Torsional levels of cyclopropyl methyl ketone

Let φ be the O–C–C–H dihedral angle of cyclopropyl methyl ketone (SMILES CC(=O)C1CC1). In cm⁻¹, on 2π-periodic functions,

H = −(d/dφ)F(d/dφ) + V, F = 0.828 + 0.025 cos φ,
V = 1366 + 528 cos φ − 939 cos 2φ − 105 cos 3φ + 56 cos 4φ + 60 cos 5φ.

V was fitted to MP2/def2-TZVP energies along a relaxed scan (rms error 30 cm⁻¹), and F to the inverse reduced moment of inertia; the rounded numbers define H. Let E₀ < E₁ < … be the levels whose states are even in φ. Bound the ground level E₀ and the spacings above it, and find what they prove about the shape of cyclopropyl methyl ketone. All claims are about this model, not about experiment.

Bounds, including derived ones, the tabulated min U and any figure marked "at least", are rounded outwards (lower ones down, upper ones up). Percentages come from the printed numbers.

Between 0° and 180°, V peaks at 78° (2484.8). The well at 0° has V = 966.000 and V″ = 1777.00, so its harmonic quantum is √(2·0.853000·1777.00) = 55.060 and its harmonic ground level 993.530. The well at 180° has V = 0.000 and V″ = 3943.00, so its harmonic quantum is √(2·0.803000·3943.00) = 79.577 and its harmonic ground level 39.789.

For any S(φ), Barta's inequality with exp S gives E₀ ≥ min U, where U = V − (FS′)′ − FS′². A cosine series S makes U a polynomial in cos φ, whose minimum is checked by Sturm's theorem.

S = −46.98 cos φ gives U ≈ 452.25 + 475.31 cos φ − 26.43 cos 2φ − 91.21 cos 3φ + 56.00 cos 4φ + 60.00 cos 5φ, with the minima 748 at 40°, 37.92 at 134° and 37.72 at 180°.

S = −33.8614 cos φ + 3.80606 cos 2φ gives a U with the minima 950 at 0°, 39.41574 at 170° and 39.41577 at 180°.

S = −50.68519 cos φ − 2.9338 cos 2φ − 1.126416 cos 3φ gives a U with the minima 46 at 46°, 39.41746 at 170° and 39.41745 at 180°.

cosines in S | best min U found | distance to the upper bound 39.419434, relative to the zero-point energy 39.4 | time
1 | 37.7 | 4.4% | 90 ms
2 | 39.4157 | 0.0095% | 100 ms
3 | 39.4174 | 0.0052% | 200 ms
4 | 39.419407 | 6.9×10⁻⁵% | 300 ms

Excited levels need another argument. Keep cos mφ for m ≤ M. Within the omitted waves H ≥ 0.803m², and only the first 5 of them couple back, so a finite matrix bounds every level from below. That floor passes E₇ only from m ≈ √(994.3/0.803) = 35.2. The upper ends are Ritz values, and the results after this table use M = 56. Rows that would repeat the one above are left out.

M | E₀ | E₇ | time
16 | [−80, 40] | [388, 1277] | 10 ms
24 | [39.4145, 39.4205] | [628, 1113] | 20 ms
32 | [39.419433, 39.419435] | [821, 995] | 30 ms
40 | [39.419433, 39.419434] | [994.267993, 994.267994] | 40 ms

In this table Barta's bound with 4 cosines is passed at M = 32. The lowest harmonic level, 39.789, is too high by at least 0.36.

With E₁ in [194.1158, 194.1159], the spacing E₁ − E₀ is 154.69 to 154.70. The same truncation works in the other sector, where the bounds are subtracted before rounding. Among sin mφ, the lowest level is 78.082 to 78.083 above E₀. E₀ is about 2445.4 below the lowest peak, at 78°.

Which levels belong to the well at 0°? A Ritz vector's residual, over the certified distance to the neighbouring levels, bounds the error in any probability (Davis–Kahan), here by 9×10⁻⁶. The weights from 0° to 78°, with its symmetric images, are:

level | energy | weight
E₀ | [39.419433, 39.419434] | ≤ 0.001
E₁ | [194.1158, 194.1159] | ≤ 0.001
E₂ | [343.1214, 343.1215] | ≤ 0.001
E₃ | [486.8442, 486.8443] | ≤ 0.001
E₄ | [625.7579, 625.7580] | ≤ 0.001
E₅ | [760.3784, 760.3785] | ≤ 0.001
E₆ | [891.2309, 891.2310] | ≤ 0.001
E₇ | [994.267993, 994.267994] | ≥ 0.999

So E₇ is the first of these levels to lie mostly in that range, and it is below the well's rim, 2484.8. That conformer of cyclopropyl methyl ketone is 954.84 to 954.85 cm⁻¹ above the ground level. Against the well at 180°, the minima alone would say 966.00, and the harmonic levels 953.74.

Gaps and ratios use the printed bounds unless stated. Intermediate decimals and uncertified values are each rounded from full precision, but the harmonic levels and the differences between wells use the printed ones.